A donor in a prolate valley

The masses along x, y and z are 1, 1 and 5. In effective atomic units H = ½p_x² + ½p_y² + 0.1p_z² − 1/r. Enclose E, the lowest level with L_z = m = 2 and even parity under z → −z, in the 3D continuum.

Bounds are rounded outwards (lower ones down, upper ones up). Gaps and percentages come from the printed numbers.

Lowering every inverse mass to 0.2 leaves a Coulomb level with n = 3, so E ≥ −1/(2·0.2·3²) ≥ −0.27778. The kinetic energy contains 0.1(p_x² + p_y² + p_z²) and 0.4(p_x² + p_y²). Each can take part of the charge, as a Coulomb problem in 3 and 2 dimensions with n ≥ 3 and 5/2. Shares in the ratio 1.8 : 5 give E ≥ −1/13.6 ≥ −0.07353. From above, the trial function r² e^(−λr) with nℓ = 3d has ⟨H⟩ = (31/70)λ² − (1/3)λ, and λ = 0.38 gives E ≤ −0.06271.

To prove E ≥ ε, show that H − ε has no negative eigenvalue. For a share t of the kinetic energy, write H − ε = [t(p² + λ²)/2 − 1/r] + W. The bracket is diagonal in the Sturmians, which are Coulomb functions with the common exponent λ and ⟨1/r⟩ = 1. Its entries are tλn − 1, with n = radial nodes + ℓ + 1, so only the first few are negative. W is a sum of squares ‖Xψ‖². Projecting each Xψ on a few Sturmians can only lower it, and leaves a finite matrix (Bazley–Fox).

Take t = 0.2, λ = 0.84 and ε = −0.07057, so that W = 0.4(p_x² + p_y²) + 0.00001. Drop the last term, which is positive. Let c₁ to c₉ be ψ's coefficients on (nℓ) = 3d, 4d, 5d, 5g, 6d, 6g, 7d, 7g, 7i. The bracket is nonnegative on all others, and on these it gives
  −0.496c₁² − 0.328c₂² − 0.16c₃² − 0.16c₄² + 0.008c₅² + 0.008c₆² + 0.176c₇² + 0.176c₈² + 0.176c₉².
Projected on n ≤ 6, the term in p_x² + p_y² adds
  0.8602(c₁ + (31√6/192)c₂ − 0.03410c₃ + 0.2461c₄ − (√14/56)c₅ + (5√70/448)c₆ − (√14/112)c₇ + 0.03650c₈)²
  + 0.9765(c₂ + 0.4656c₃ − (√42/434)c₄ − (8√21/217)c₅ + 0.2361c₆ − (4√21/217)c₇ + 0.09229c₈)²
  + 1.003(c₃ − (√3/54)c₄ + (5√6/36)c₅ − (√30/324)c₆ − (2√6/27)c₇ + 0.1982c₈)²
  + 0.9022(c₄ + (6√10/145)c₆ − 0.07904c₈ + 0.4429c₉)²
  + 0.7200(c₅ − (√5/45)c₆ + (2/3)c₇ − (√110/90)c₈)²
  + 0.4326(c₆ + (√22/11)c₈ − 0.1209c₉)²
  + 0.3360(c₇)²
  + 0.3360(c₈)²
  + 0.3360(c₉)².
The sum has the diagonal 0.364, 0.783, 1.06, 0.796, 0.876, 0.520, 0.873, 0.655, 0.695. Eliminating c₉ down to c₁ gives the pivots 0.695, 0.651, 0.857, 0.458, 0.649, 0.516, 0.713, 0.348, 0.018. With no negative pivots, E ≥ −0.07057.

Now every square is projected on n ≤ N + 1 and ℓ ≤ max ℓ + 1. The upper bound is Rayleigh–Ritz's on n ≤ N, with its own λ, and both are checked in interval arithmetic.
N | max ℓ | functions | λ | t | lower | upper | gap/binding | seconds, given λ
3 | 2 | 1 | 0.9 | 0.19 | −0.088 | −0.0624 | 0.39 | 0.07
4 | 3 | 2 | 0.75 | 0.2 | −0.0755 | −0.0627 | 0.19 | 0.07
5 | 4 | 4 | 0.7 | 0.2 | −0.0686 | −0.06561 | 0.045 | 0.09
7 | 6 | 9 | 0.7 | 0.2 | −0.06635 | −0.066097 | 0.0038 | 0.07
9 | 8 | 16 | 0.7 | 0.2 | −0.066207 | −0.066179 | 4.2e-4 | 0.08
12 | 11 | 30 | 0.8 | 0.19 | −0.0661943 | −0.0661914 | 4.4e-5 | 0.08
16 | 12 | 54 | 0.8 | 0.19 | −0.06619318 | −0.06619293 | 3.8e-6 | 0.08
22 | 14 | 98 | 0.8 | 0.19 | −0.066193094 | −0.066193068 | 3.9e-7 | 0.1
The binding energy obeys 0.066193068 ≤ −E ≤ 0.066193094, and relative gaps use its lower end. The earlier lower bounds fall short of the best upper one by 320% (heaviest mass), 11% (split charge) and 6.6% (the worked projection).

At N = 12 and ε = −0.0661943, W = 0.405(p_x² + p_y²) + 0.005p_z² + 0.0053943. Without the term in p_x² + p_y², the bound is −0.30; without p_z², the bound is −0.06647.

Keeping only the lowest angular momenta, at N = 12 and the same λ, with t searched afresh:
max ℓ | its weight in ψ at N = 22 (uncertified) | lower | upper
2 | 0.9125 | −0.079 | −0.0627
4 | 0.0789 | −0.06676 | −0.06565
6 | 0.0078 | −0.066245 | −0.066118
8 | 7.7e-4 | −0.0661987 | −0.0661833

The best Ritz function's moments (uncertified), with the first trial's in brackets, are ⟨1/r⟩ ≈ 0.132 (0.127), ⟨x² + y²⟩ ≈ 84.9 (83.1), ⟨z²⟩ ≈ 5.16 (13.8), ⟨p_x² + p_y²⟩ ≈ 0.122 (0.124) and ⟨p_z²⟩ ≈ 0.0527 (0.0206).

Varying the mass along z:
mass along z | binding at least | at most
1.5 | 0.058642 | 0.058643
3.5 | 0.064209 | 0.064210
5 | 0.066193 | 0.066194
7 | 0.067875 | 0.067878

The sector's lowest level of H + gp_z² is concave in g, and its slope is the mean ⟨p_z²⟩. So the chords between lower bounds at ±g and E ≤ −0.066193068 enclose that mean.
g | lower at g | lower at −g | mean ≥ | ≤
0.03 | −0.064754393 | −0.067972479 | 0.047 | 0.060
0.003 | −0.066036603 | −0.066352882 | 0.0521 | 0.0533
0.0003 | −0.066177298 | −0.066208922 | 0.05256 | 0.05285